Ground-state bootstrap of a loop of three Josephson junctions

Superconducting islands 1 and 2 and the ground, 0, are joined by the junctions 1–0, 1–2 (flux phase π/2) and 2–0. A junction of the default area, 1, has capacitance C and Josephson energy 2, in units of e²/2C. H = 4nᵀc⁻¹n + V, where c is the capacitance matrix in units of C, nⱼ = −i ∂/∂φⱼ counts Cooper pairs, with no cut-off, and
  V = −2 cos φ₁ − 2 cos φ₂ + 2 sin(φ₁ − φ₂).
Bound the ground energy E₀ on both sides.

Bounds, including derived ones, are rounded outwards (lower ones down, upper ones up). Gaps and growth factors come from the printed numbers.

Here c = [2, −1; −1, 2], so the charging energy is (8n₁² + 8n₁n₂ + 8n₂²)/3. The ground state is invariant under (φ₁, φ₂) → (−φ₂, −φ₁). For an angle θ, write i[H, θ] = 2κm with [θ, m] = i, and V′ = i[m, V]. The stationarity of m sin tθ is the recursion 2κt⟨m cos tθ m⟩ = ⟨V′ sin tθ⟩ − ½κt³⟨cos tθ⟩. For instance, at t = 1:
  θ = φ₁: κ = 8/3, m = n₁ + 0.5n₂, V′ = 2 sin φ₁ + sin φ₂ + cos(φ₁ − φ₂)
    ⟨m cos θ m⟩ = (6 − 8⟨cos φ₁⟩ + 3⟨sin φ₂⟩ − 6⟨cos 2φ₁⟩ − 3⟨cos(φ₁ + φ₂)⟩ + 3⟨cos(φ₁ − φ₂)⟩ + 3⟨sin(2φ₁ − φ₂)⟩)/32
  θ = φ₁ − φ₂: κ = 8/3, m = 0.5n₁ − 0.5n₂, V′ = sin φ₁ − sin φ₂ + 2 cos(φ₁ − φ₂)
    ⟨m cos θ m⟩ = (3⟨cos φ₁⟩ + 3⟨cos φ₂⟩ − 8⟨cos(φ₁ − φ₂)⟩ − 3⟨cos(2φ₁ − φ₂)⟩ − 3⟨cos(φ₁ − 2φ₂)⟩ + 6⟨sin(2φ₁ − 2φ₂)⟩)/32

For a real periodic F, H is the local energy ε = (H exp F)/exp F plus a positive form in the operators ∂ⱼ − ∂ⱼF. Take
  F = 0.4 cos φ₁ + 0.4 cos φ₂ − 0.4 sin(φ₁ − φ₂)
  ∂₁F = −0.4 sin φ₁ − 0.4 cos(φ₁ − φ₂)
  ∂₂F = −0.4 sin φ₂ + 0.4 cos(φ₁ − φ₂)
  ε = (−48 − 70 cos φ₁ + 16 sin φ₁ − 70 cos φ₂ − 16 sin φ₂ + 16 cos 2φ₁ + 16 cos(φ₁ + φ₂) − 16 cos(φ₁ − φ₂) + 70 sin(φ₁ − φ₂) + 16 cos 2φ₂ − 16 sin(2φ₁ − φ₂) − 16 sin(φ₁ − 2φ₂) − 16 cos(2φ₁ − 2φ₂))/75
A sum of squares proves ε ≥ −2.54, so E₀ ≥ −2.54. With more harmonics,
  F = 0.49 cos φ₁ + 0.02 sin φ₁ + 0.53 cos φ₂ − 0.02 cos 2φ₁ − 0.53 sin(φ₁ − φ₂) − 0.02 cos 2φ₂ + 0.01 sin(φ₁ − 2φ₂) + 0.02 cos(2φ₁ − 2φ₂)
  ε = (−8074 − 4808 cos φ₁ + 3217 sin φ₁ − 3711 cos φ₂ − 2597 sin φ₂ + 813 cos 2φ₁ + 196 sin 2φ₁ + 2597 cos(φ₁ + φ₂) + 106 sin(φ₁ + φ₂) − 2597 cos(φ₁ − φ₂) + 3711 sin(φ₁ − φ₂) + 1225 cos 2φ₂ − 392 cos 3φ₁ − 16 sin 3φ₁ − 212 cos(2φ₁ + φ₂) + 106 cos(2φ₁ − φ₂) − 2597 sin(2φ₁ − φ₂) − 196 cos(φ₁ + 2φ₂) − 8 sin(φ₁ + 2φ₂) − 2193 sin(φ₁ − 2φ₂) − 424 cos 3φ₂ + 16 cos 4φ₁ + 212 sin(3φ₁ − φ₂) + 16 cos(2φ₁ + 2φ₂) − 1225 cos(2φ₁ − 2φ₂) + 371 sin(φ₁ − 3φ₂) + 16 cos 4φ₂ + 196 cos(3φ₁ − 2φ₂) + 8 sin(3φ₁ − 2φ₂) + 371 cos(2φ₁ − 3φ₂) − 12 sin(φ₁ − 4φ₂) − 16 cos(4φ₁ − 2φ₂) − 424 sin(3φ₁ − 3φ₂) − 19 cos(2φ₁ − 4φ₂) + 12 sin(3φ₁ − 4φ₂) + 16 cos(4φ₁ − 4φ₂))/7500
Now ε ≥ −2.33, so E₀ ≥ −2.33.

At level L, an operator O combines products of up to L of V's exponentials, and of up to L − 1 with one nⱼ. Every state has ⟨O†O⟩ ≥ 0, and the ground state is stationary and has ⟨O†[H, O]⟩ ≥ 0 too. The least and greatest ⟨H⟩ that they allow bound E₀, by exactly checked semidefinite duals. The gap is from the lower bound to the best trial energy, relative to the energy gained from V, −E₀ ≈ 1.91.

L | operators | lower, from ⟨O†O⟩ alone | lower | upper | gap | seconds
1 | 9 | −2.35 | −2.21 | none | 0.16 | 0.06
2 | 33 | −1.944 | −1.9112 | −0.61 | 0.0023 | 0.4
3 | 75 | −1.9104 | −1.9069042 | −1.49 | 2.5×10⁻⁶ | 5

Trial states give E₀ ≤ −1.54 (a product state) and E₀ ≤ −1.9068994 (all |nⱼ| ≤ 15). With constraints left out at level 2:

restriction | lower | distance from the best trial energy grows by
only multiples of one term's angle | −1.918 | ×2.6
⟨O†[H, O]⟩ ≥ 0 only at level 1, stationarity kept | −1.941 | ×7.9
no product of two exponentials | −1.977 | ×16
no new operator uses φ₁ or φ₂ | −2.08 | ×40
no new operator uses φ₁ − φ₂ | −1.954 | ×11

The constraints bound other means too. The last two columns are uncertified.

mean of | certified at level 2, with ⟨H⟩ ≤ the trial energy | an optimum of ⟨O†O⟩ ≥ 0 at level 1 | product state
cos φ₁ | [0.525, 0.550] | 0.56 | 0.57
sin(φ₁ − φ₂) | [−0.552, −0.523] | −0.56 | −0.29
n₁² | [0.312, 0.348] | 0.25 | 0.24
n₁n₂ | [−0.178, −0.153] | −0.13 | 0 within 10⁻⁴
cos(φ₁ − φ₂) | [0.278, 0.303] | 0.31 | 0.25

O = −cos φ₁ − sin φ₁ + cos φ₂ − sin φ₂ has zero mean, ⟨O[H, O]⟩ ≤ 8.224 and ⟨O²⟩ ≥ 2.281, so E₁ − E₀ ≤ 3.606 (diagonalization gives 3.100). With a flux phase of 0 on junction 1–2 instead, level 2 and a trial state put E₀ in [−2.3983, −2.3907], lower by at least 0.483. With a flux phase of π on junction 1–2 instead, level 2 and a trial state put E₀ in [−1.1287, −1.1274], higher by at least 0.778. Second-order perturbation theory gives −2.250, which is provably too low. The harmonic approximation min V + ½Σω, with min V ≈ −5.196 and ω ≈ 3.72, 3.72, gives −1.476, which is provably too high.